A one-dimensional cluster A₂B₂ with contact forces

The real line holds two bosons A of mass 2 and two bosons B of mass 9. H = Σpᵢ²/2mᵢ + Σgᵢⱼδ(xᵢ − xⱼ) over six pairs (ħ = 1), where g(AA) = 0, g(AB) = −3 and g(BB) = −1. Is A₂B₂ stable, and where is the bottom E of its spectrum?

Decimal bounds, including those on the margin of stability, are rounded outwards (lower ones down, upper ones up). Percentages come from the printed bounds.

A pair of reduced mass μ has the cusp exp(−κ|x|), with κ = −μg: κ(AA) = 0 × 1 = 0, κ(AB) = 3 × 18/11 = 54/11 and κ(BB) = 1 × 9/2 = 9/2. So AB is bound at −½ × 54/11 × 3 = −81/11 and B₂ is bound at −½ × 9/2 × 1 = −9/4.

Hall–Post: the internal kinetic energy is the sum of the pairs' relative ones with weights (mᵢ + mⱼ)/22, and each weight divides that pair's energy. That gives E ≥ −4 × (81/11)/(1/2) − (9/4)/(9/11) = −2713/44 ≥ −61.6591.

Barta: E is at least the least Hψ/ψ of any positive ψ. The product ψ of the six cusps cancels every δ, and decays in each gap at the rate a = Σκ of the pairs spanning it. With vᵢ = −∂ᵢ ln ψ/mᵢ, the four orderings up to reflection have
ordering | a | v | Hψ/ψ = −Σ½mv² | probability
AABB | 108/11, 216/11, 315/22 | −54/11, −54/11, 13/22, 35/22 | −2916/121 − 2916/121 − 1521/968 − 11025/968 = −2691/44 | 0.2603
ABAB | 108/11, 315/22, 315/22 | −54/11, −1/2, 0, 35/22 | −2916/121 − 9/8 − 11025/968 = −1611/44 | 0.3570
ABBA | 108/11, 315/22, 108/11 | −54/11, −1/2, 1/2, 54/11 | −2916/121 − 9/8 − 9/8 − 2916/121 = −24417/484 | 0.2603
BAAB | 315/22, 315/22, 315/22 | −35/22, 0, 0, 35/22 | −11025/968 − 11025/968 = −11025/484 | 0.1224
The least value, in AABB, proves E ≥ −2691/44 ≥ −61.1591. The probabilities go as 1/Πa, halved for ABBA and BAAB with no separate mirror image, and averaging with their unrounded values gives E ≤ −44.9108.

The v need not be a gradient. Squaring ∂ᵢ + mᵢvᵢ proves E ≥ −max Σ½mv² whenever the separation speeds of two neighbours, before and after their exchange, add up to at least −2g: 0 for AA, 6 for AB and 2 for BB. The optimum rounds to this, with v reversed and negated in mirror images.
ordering | v | Σ½mv²
AABB | −4.25, −4.25, 0.45, 1.45 | 46.4975
ABAB | −4.77, −1.04, 0.26, 2.05 | 46.59895
ABBA | −4.71, −0.5, 0.5, 4.71 | 46.6182
BAAB | −2.27, 0, 0, 2.27 | 46.3761
In AABB, for instance, AA has 2 × 0 = 0, AB has 4.7 + 1.3 = 6 with ABAB and BB has 2 × 1 = 2. Hence E ≥ −46.6182.

For an upper bound, let the rate in a gap depend freely on the two groups that it separates: a = 9.4 for A–AB₂, 16 for B–A₂B, 18.3 for A₂–B₂ and 16.1 for AB–AB.
ordering | probability | v | Σ½mv² | contacts Σga
AABB | 0.2909 | −4.7, −4.45, 23/90, 16/9 | 56.41 | −54.9 − 16 = −70.9
ABAB | 0.3306 | −4.7, −67/90, 0.05, 16/9 | 38.81 | −28.2 − 48.3 − 48 = −124.5
ABBA | 0.2814 | −4.7, −67/90, 67/90, 4.7 | 49.17 | −28.2 − 16.1 − 28.2 = −72.5
BAAB | 0.0971 | −16/9, −0.05, 0.05, 16/9 | 28.45 | −48 − 48 = −96
The unrounded entries give E ≤ −45.6725, and sums of 3, 8 and 24 such functions, with identical particles told apart and then symmetrized, give −45.8384, −45.9343 and −45.9755 (1.4 s).

Against E ≤ −45.9755, relative gaps are 34% for Hall–Post, 33% for Barta and 1.3% for the unrounded v, whose bound is −46.5550 (10 ms). Uncertified, the optimum's multipliers (and the trial state) give probability 0.301 (0.327) to ABAB, 0.334 (0.308) to AABB and 0.294 (0.281) to ABBA, the trial state's three likeliest orderings, while ⟨δ⟩ is 4.28 (4.28) for AA, 7.06 (6.92) for AB and 8.45 (8.96) for BB.

The same bound on the fragments gives thresholds of at least −23.6684 for A + AB₂, at least −14.8511 for B + A₂B, −162/11 for AB + AB and −9/4 for A₂ + B₂. So A₂B₂ is stable, by at least 22.3071, or about 49% of |E|.